An exotic atom with one p̄, three π⁻ and two μ⁻ around a charge 8

One p̄, three π⁻ and two μ⁻, with masses rounded to 9, 4/3 and 1, move in the continuum around a fixed point charge, with Coulomb forces alone: H = Σ (pᵢ²/(2mᵢ) − 8/rᵢ) + Σ 1/rᵢⱼ. The π⁻ are bosons. The μ⁻ are spin-½ fermions. Bound the lowest energy E.

Final and intermediate bounds are rounded outwards (lower ones down, upper ones up). Gaps come from the printed bounds.

1. No repulsion. The 1s orbitals have exponents 72, 32/3 and 8 and energies −288, −128/3 and −32, so E ≥ −288 − 3·(128/3) − 2·32 = −480.

2. Pair projections. By Cauchy–Schwarz, 1/rᵢⱼ is at least 1/⟨rᵢⱼ⟩ times the projector on both being in 1s. For 1s exponents a and b, ⟨r⟩ = 3/(2a) + 3/(2b) − (3a² + 7ab + 3b²)/(2(a + b)³). With lengths in units of 1/8:
p̄π⁻: ⟨r⟩ = 3/18 + 3/(8/3) − (3·9² + 7·9·(4/3) + 3·(4/3)²)/(2·(31/3)³) ≤ 1.142, and 8/1.142 ≥ 7.00
p̄μ⁻: ⟨r⟩ = 3/18 + 3/2 − (3·9² + 7·9 + 3·1²)/(2·10³) ≤ 1.513, and 8/1.513 ≥ 5.28
π⁻π⁻: ⟨r⟩ = 35/(16·(4/3)) ≤ 1.641, and 8/1.641 ≥ 4.87
π⁻μ⁻: ⟨r⟩ = 3/(8/3) + 3/2 − (3·(4/3)² + 7·(4/3) + 3·1²)/(2·(7/3)³) ≤ 1.930, and 8/1.930 ≥ 4.14
μ⁻μ⁻: ⟨r⟩ = 35/16 ≤ 2.188, and 8/2.188 ≥ 3.65
Leaving 1s costs at least 216 for p̄, 32 for π⁻ and 24 for μ⁻. The projectors commute, so it's enough to list the extra energy by how many of each species stay in 1s:
(1, 3, 2): 3·7.00 + 2·5.28 + 3·4.87 + 6·4.14 + 3.65 = 74.66
(1, 3, 1): 24 + 3·7.00 + 5.28 + 3·4.87 + 3·4.14 = 77.31
(1, 3, 0): 2·24 + 3·7.00 + 3·4.87 = 83.61
(1, 2, 2): 32 + 2·7.00 + 2·5.28 + 4.87 + 4·4.14 + 3.65 = 81.64
(1, 2, 1): 32 + 24 + 2·7.00 + 5.28 + 4.87 + 2·4.14 = 88.43
(1, 1, 2): 2·32 + 7.00 + 2·5.28 + 2·4.14 + 3.65 = 93.49
(0, 3, 2): 216 + 3·4.87 + 6·4.14 + 3.65 = 259.1
In all other cases the excitations alone cost more than the first row. The least is at (1, 3, 2), so E ≥ −480 + 74.66 ≥ −405.4.

3. A trial state. The orbital e^(−ar) has ⟨p²⟩ = a² and ⟨1/r⟩ = a, and repels e^(−br) by ab(a² + 3ab + b²)/(a + b)³. Use e^(−72r) for p̄, e^(−8r) for π⁻ and e^(−5r) for μ⁻, with opposite spins for the two μ⁻.
p̄: 72²/18 − 8·72 = −288
π⁻: 8²/(8/3) − 8·8 = −40
μ⁻: 5²/2 − 8·5 = −27.5
p̄π⁻: ⟨1/r⟩ = 72·8·(72² + 3·72·8 + 8²)/80³ ≤ 7.85
p̄μ⁻: ⟨1/r⟩ = 72·5·(72² + 3·72·5 + 5²)/77³ ≤ 4.96
π⁻π⁻: ⟨1/r⟩ = 5·8/8 = 5
π⁻μ⁻: ⟨1/r⟩ = 8·5·(8² + 3·8·5 + 5²)/13³ ≤ 3.81
μ⁻μ⁻: ⟨1/r⟩ = 5·5/8 ≤ 3.13
E ≤ −288 − 3·40 − 2·27.5 + 3·7.85 + 2·4.96 + 3·5 + 6·3.81 + 3.13 ≤ −388.5.

Result: −405.4 ≤ E ≤ −388.5. The gap is 18.5% of the trial energy's rise above step 1, 91.5. The trial orbitals correspond to charges of about 8.00 for p̄, 6.00 for π⁻ and 5.00 for μ⁻.

Second case. One p̄, three π⁻ and two μ⁻, with masses rounded to 9, 4/3 and 1, move in the continuum around a fixed point charge, with Coulomb forces alone: H = Σ (pᵢ²/(2mᵢ) − 10/rᵢ) + Σ 1/rᵢⱼ.

1. No repulsion. The 1s orbitals have exponents 90, 40/3 and 10 and energies −450, −200/3 and −50, so E ≥ −450 − 3·(200/3) − 2·50 = −750.

2. Pair projections. With lengths in units of 1/10:
p̄π⁻: ⟨r⟩ = 3/18 + 3/(8/3) − (3·9² + 7·9·(4/3) + 3·(4/3)²)/(2·(31/3)³) ≤ 1.142, and 10/1.142 ≥ 8.75
p̄μ⁻: ⟨r⟩ = 3/18 + 3/2 − (3·9² + 7·9 + 3·1²)/(2·10³) ≤ 1.513, and 10/1.513 ≥ 6.60
π⁻π⁻: ⟨r⟩ = 35/(16·(4/3)) ≤ 1.641, and 10/1.641 ≥ 6.09
π⁻μ⁻: ⟨r⟩ = 3/(8/3) + 3/2 − (3·(4/3)² + 7·(4/3) + 3·1²)/(2·(7/3)³) ≤ 1.930, and 10/1.930 ≥ 5.18
μ⁻μ⁻: ⟨r⟩ = 35/16 ≤ 2.188, and 10/2.188 ≥ 4.57
Leaving 1s costs at least 337.5 for p̄, 50 for π⁻ and 37.5 for μ⁻.
(1, 3, 2): 3·8.75 + 2·6.60 + 3·6.09 + 6·5.18 + 4.57 = 93.37
(1, 3, 1): 37.5 + 3·8.75 + 6.60 + 3·6.09 + 3·5.18 = 104.16
(1, 3, 0): 2·37.5 + 3·8.75 + 3·6.09 = 119.52
(1, 2, 2): 50 + 2·8.75 + 2·6.60 + 6.09 + 4·5.18 + 4.57 = 112.08
(1, 2, 1): 50 + 37.5 + 2·8.75 + 6.60 + 6.09 + 2·5.18 = 128.05
(0, 3, 2): 337.5 + 3·6.09 + 6·5.18 + 4.57 = 391.42
In all other cases the excitations alone cost more than the first row. The least is at (1, 3, 2), so E ≥ −750 + 93.37 ≥ −656.7.

3. A trial state. Use e^(−90r) for p̄, e^(−11r) for π⁻ and e^(−7r) for μ⁻, with opposite spins for the two μ⁻.
p̄: 90²/18 − 10·90 = −450
π⁻: 11²/(8/3) − 10·11 ≤ −64.6
μ⁻: 7²/2 − 10·7 = −45.5
p̄π⁻: ⟨1/r⟩ = 90·11·(90² + 3·90·11 + 11²)/101³ ≤ 10.76
p̄μ⁻: ⟨1/r⟩ = 90·7·(90² + 3·90·7 + 7²)/97³ ≤ 6.93
π⁻π⁻: ⟨1/r⟩ = 5·11/8 ≤ 6.88
π⁻μ⁻: ⟨1/r⟩ = 11·7·(11² + 3·11·7 + 7²)/18³ ≤ 5.30
μ⁻μ⁻: ⟨1/r⟩ = 5·7/8 ≤ 4.38
E ≤ −450 − 3·64.6 − 2·45.5 + 3·10.76 + 2·6.93 + 3·6.88 + 6·5.30 + 4.38 ≤ −631.8.

Result: −656.7 ≤ E ≤ −631.8. The gap is 21.1% of the trial energy's rise above step 1, 118.2. The trial orbitals correspond to charges of about 10.0 for p̄, 8.25 for π⁻ and 7.00 for μ⁻.

Third case. One p̄, three π⁻ and two μ⁻, with masses rounded to 9, 4/3 and 1, move in the continuum around a fixed point charge, with Coulomb forces alone: H = Σ (pᵢ²/(2mᵢ) − 20/rᵢ) + Σ 1/rᵢⱼ.

1. No repulsion. The 1s orbitals have exponents 180, 80/3 and 20 and energies −1800, −800/3 and −200, so E ≥ −1800 − 3·(800/3) − 2·200 = −3000.

2. Pair projections. With lengths in units of 1/20:
p̄π⁻: ⟨r⟩ = 3/18 + 3/(8/3) − (3·9² + 7·9·(4/3) + 3·(4/3)²)/(2·(31/3)³) ≤ 1.142, and 20/1.142 ≥ 17.51
p̄μ⁻: ⟨r⟩ = 3/18 + 3/2 − (3·9² + 7·9 + 3·1²)/(2·10³) ≤ 1.513, and 20/1.513 ≥ 13.21
π⁻π⁻: ⟨r⟩ = 35/(16·(4/3)) ≤ 1.641, and 20/1.641 ≥ 12.18
π⁻μ⁻: ⟨r⟩ = 3/(8/3) + 3/2 − (3·(4/3)² + 7·(4/3) + 3·1²)/(2·(7/3)³) ≤ 1.930, and 20/1.930 ≥ 10.36
μ⁻μ⁻: ⟨r⟩ = 35/16 ≤ 2.188, and 20/2.188 ≥ 9.14
Leaving 1s costs at least 1350 for p̄, 200 for π⁻ and 150 for μ⁻.
(1, 3, 2): 3·17.51 + 2·13.21 + 3·12.18 + 6·10.36 + 9.14 = 186.79
(1, 3, 1): 150 + 3·17.51 + 13.21 + 3·12.18 + 3·10.36 = 283.36
(1, 2, 2): 200 + 2·17.51 + 2·13.21 + 12.18 + 4·10.36 + 9.14 = 324.2
(0, 3, 2): 1350 + 3·12.18 + 6·10.36 + 9.14 = 1457.84
In all other cases the excitations alone cost more than the first row. The least is at (1, 3, 2), so E ≥ −3000 + 186.79 ≥ −2813.3.

3. A trial state. Use e^(−180r) for p̄, e^(−24r) for π⁻ and e^(−17r) for μ⁻, with opposite spins for the two μ⁻.
p̄: 180²/18 − 20·180 = −1800
π⁻: 24²/(8/3) − 20·24 = −264
μ⁻: 17²/2 − 20·17 = −195.5
p̄π⁻: ⟨1/r⟩ = 180·24·(180² + 3·180·24 + 24²)/204³ ≤ 23.38
p̄μ⁻: ⟨1/r⟩ = 180·17·(180² + 3·180·17 + 17²)/197³ ≤ 16.76
π⁻π⁻: ⟨1/r⟩ = 5·24/8 = 15
π⁻μ⁻: ⟨1/r⟩ = 24·17·(24² + 3·24·17 + 17²)/41³ ≤ 12.37
μ⁻μ⁻: ⟨1/r⟩ = 5·17/8 ≤ 10.63
E ≤ −1800 − 3·264 − 2·195.5 + 3·23.38 + 2·16.76 + 3·15 + 6·12.37 + 10.63 ≤ −2749.4.

Result: −2813.3 ≤ E ≤ −2749.4. The gap is 25.5% of the trial energy's rise above step 1, 250.6. The trial orbitals correspond to charges of about 20.0 for p̄, 18.0 for π⁻ and 17.0 for μ⁻.